Building a superpotential for a potential that changes its power, one function at a time

In the continuum in three dimensions, H = −∇² + V(r) (ħ = 1, mass ½), with V(r) = 4(1 + r²)^(1/4). Bound the lowest level E with ℓ = 0 and with ℓ = 1 by factorizing H. Errors are relative to the kinetic energy.

Bounds are rounded outwards (lower ones down, upper ones up). Errors come from the printed numbers, unless stated otherwise.

For ℓ = 0 and any φ(r), let A = d/dr − 1/r + φ. On reduced radial functions H = A†A + L, where L = V + φ′ + 2φ/r − φ², so E ≥ inf L (Barta), as A†A ≥ 0. If the solution of Au = 0 has a finite norm and energy, it gives the upper bound ⟨L⟩. Maximizing inf L is a convex problem. Of 27 candidate terms, each step adds the one that does best and can be rounded and proved in interval arithmetic, with near ties going to the shorter formula. A few of the others, picked by rank, are compared with it, using unrounded and uncertified optima. The tables give each step's bounds, L at a few radii, and the time to round and prove the lower bound. Errors are measured from the middle of the node count's interval.

1. Alone, r e^(−0.2r) leaves an error of 3.9%. Using r/√(4 + r²) instead would make it 2.1 times as large, and using r e^(−0.04r²) instead would make it 4.0 times as large. With φ = 0.83r e^(−0.2r), L = 4(1 + r²)^(1/4) + 2.49e^(−0.2r) − 0.166r e^(−0.2r) − 0.6889r²e^(−0.4r) ≥ 6.179, tightest at r ≈ 1.6.
2. Adding r/√(25 + r²) removes 76% of the error. That gain would be 95% as large with r e^(−0.5r), under 1% with 1/√r and under 1% with a constant. With φ = 0.65r e^(−0.2r) + 0.703r/√(25 + r²), L = 4(1 + r²)^(1/4) + 1.95e^(−0.2r) − 0.13r e^(−0.2r) + 2.109/√(25 + r²) − 0.4225r²e^(−0.4r) − 0.9139r²e^(−0.2r)/√(25 + r²) − 0.494209r²/(25 + r²) − 0.703r²/(25 + r²)^(3/2) ≥ 6.2049, tightest at r ≈ 0.86 and 2.1. Here u = r exp(−0.703√(25 + r²) + 16.25e^(−0.2r) + 3.25r e^(−0.2r)).
3. Adding r/(4 + r²) removes 36% of the error. That gain would be 95% as large with r e^(−4r²), under 1% with 1/√r and under 1% with a constant. With φ = 0.3r e^(−0.2r) + 1.6r/√(25 + r²) + 0.545r/(4 + r²), φ′ = 0.06(5 − r)e^(−0.2r) + 40/(25 + r²)^(3/2) − 0.545(2 + r)(r − 2)/(4 + r²)² and L ≥ 6.2078, tightest at r ≈ 0.65 and 2.0.
4. Adding r/(1 + r²) removes 90% of the error. That gain would be 99.9% as large with r/√(1 + r²). With φ = −0.037r e^(−0.2r) + 2.548r/√(25 + r²) + 0.9037r/(4 + r²) + 0.03895r/(1 + r²), φ′ = 0.0074(r − 5)e^(−0.2r) + 63.7/(25 + r²)^(3/2) − 0.9037(2 + r)(r − 2)/(4 + r²)² − 0.03895(1 + r)(r − 1)/(1 + r²)² and L ≥ 6.21237, tightest at r ≈ 0, 1.0 and 2.3.
5. Adding r e^(−0.04r²) removes 56% of the error. That gain would be 96% as large with r e^(−0.5r). With φ = −0.016r e^(−0.2r) + 2.59r/√(25 + r²) + 0.918r/(4 + r²) + 0.03205r/(1 + r²) − 0.02593r e^(−0.04r²), φ′ = 0.0032(r − 5)e^(−0.2r) + 64.75/(25 + r²)^(3/2) − 0.918(2 + r)(r − 2)/(4 + r²)² − 0.03205(1 + r)(r − 1)/(1 + r²)² + 0.0010372(2r² − 25)e^(−0.04r²) and L ≥ 6.21266, tightest at r ≈ 0.70, 1.5 and 2.8.

A validated node count gives 6.212886552 < E < 6.212886553, with a kinetic energy near 0.866.
step | lower | error | upper | error | L(0.2) | L(0.8) | L(1.4) | L(2.2) | L(4) | time
1 | 6.179 | 3.9% | u ∉ L² | – | 6.374 | 6.215 | 6.182 | 6.204 | 6.717 | 20 ms
2 | 6.2049 | 0.92% | 6.21313 | 0.028% | 6.2858 | 6.2056 | 6.2095 | 6.2052 | 6.4675 | 50 ms
3 | 6.2078 | 0.59% | 6.21301 | 0.014% | 6.2313 | 6.2087 | 6.2107 | 6.2092 | 6.3941 | 80 ms
4 | 6.21237 | 0.060% | 6.2128902 | 0.00042% | 6.21547 | 6.21249 | 6.21242 | 6.21238 | 6.2483 | 0.2 s
5 | 6.21266 | 0.026% | 6.21288722 | 0.000077% | 6.21395 | 6.21270 | 6.21269 | 6.21298 | 6.2269 | 0.2 s

Refitting without one term multiplies the final unrounded error by 1.1 (r e^(−0.2r)), 26 (r/√(25 + r²)), 15 (r/(4 + r²)), 3.4 (r/(1 + r²)) and 2.4 (r e^(−0.04r²)). At step 3 the dual optimum (uncertified), the lowest-energy distribution that these terms can't rule out, puts probabilities 0.36 and 0.64 at r ≈ 0.602 and 1.95. Its ⟨r⟩ ≈ 1.46 and ⟨V⟩ ≈ 5.35 compare with the true 1.48 and 5.35.

For ℓ = 1, L = V + φ′ + 4φ/r − φ².

1. Alone, r e^(−0.2r) leaves an error of 4.8%. Using r/√(4 + r²) instead would make it 1.9 times as large, and using r e^(−0.04r²) instead would make it 2.2 times as large. With φ = 0.77r e^(−0.2r), L = 4(1 + r²)^(1/4) + 3.85e^(−0.2r) − 0.154r e^(−0.2r) − 0.5929r²e^(−0.4r) ≥ 7.288, tightest at r ≈ 2.1.
2. Adding r/√(25 + r²) removes 72% of the error. That gain would be 88% as large with r e^(−0.25r²). With φ = 0.52r e^(−0.2r) + 0.93r/√(25 + r²), L = 4(1 + r²)^(1/4) + 2.6e^(−0.2r) − 0.104r e^(−0.2r) + 4.65/√(25 + r²) − 0.2704r²e^(−0.4r) − 0.9672r²e^(−0.2r)/√(25 + r²) − 0.8649r²/(25 + r²) − 0.93r²/(25 + r²)^(3/2) ≥ 7.33, tightest at r ≈ 2.5. Here u = r² exp(−0.93√(25 + r²) + 13e^(−0.2r) + 2.6r e^(−0.2r)).
3. Adding r e^(−0.04r²) removes 91% of the error. That gain would be 89% as large with r e^(−0.5r). With φ = 0.68r e^(−0.2r) + 1.37r/√(25 + r²) − 0.2181r e^(−0.04r²), φ′ = 0.136(5 − r)e^(−0.2r) + 34.25/(25 + r²)^(3/2) + 0.008724(2r² − 25)e^(−0.04r²) and L ≥ 7.3451, tightest at r ≈ 1.5 and 2.9.

A validated node count gives 7.34659847 < E < 7.34659848, with a kinetic energy near 1.22.
step | lower | error | upper | error | L(0.6) | L(1.4) | L(2.1) | L(2.9) | L(4) | time
1 | 7.288 | 4.8% | u ∉ L² | – | 7.484 | 7.330 | 7.289 | 7.348 | 7.660 | 20 ms
2 | 7.33 | 1.4% | 7.3477 | 0.090% | 7.341 | 7.343 | 7.336 | 7.338 | 7.476 | 50 ms
3 | 7.3451 | 0.12% | 7.3466042 | 0.00047% | 7.3935 | 7.3453 | 7.3455 | 7.3452 | 7.3460 | 0.1 s

These factorizations alone put the excitation energy between 1.1322 and 1.1340.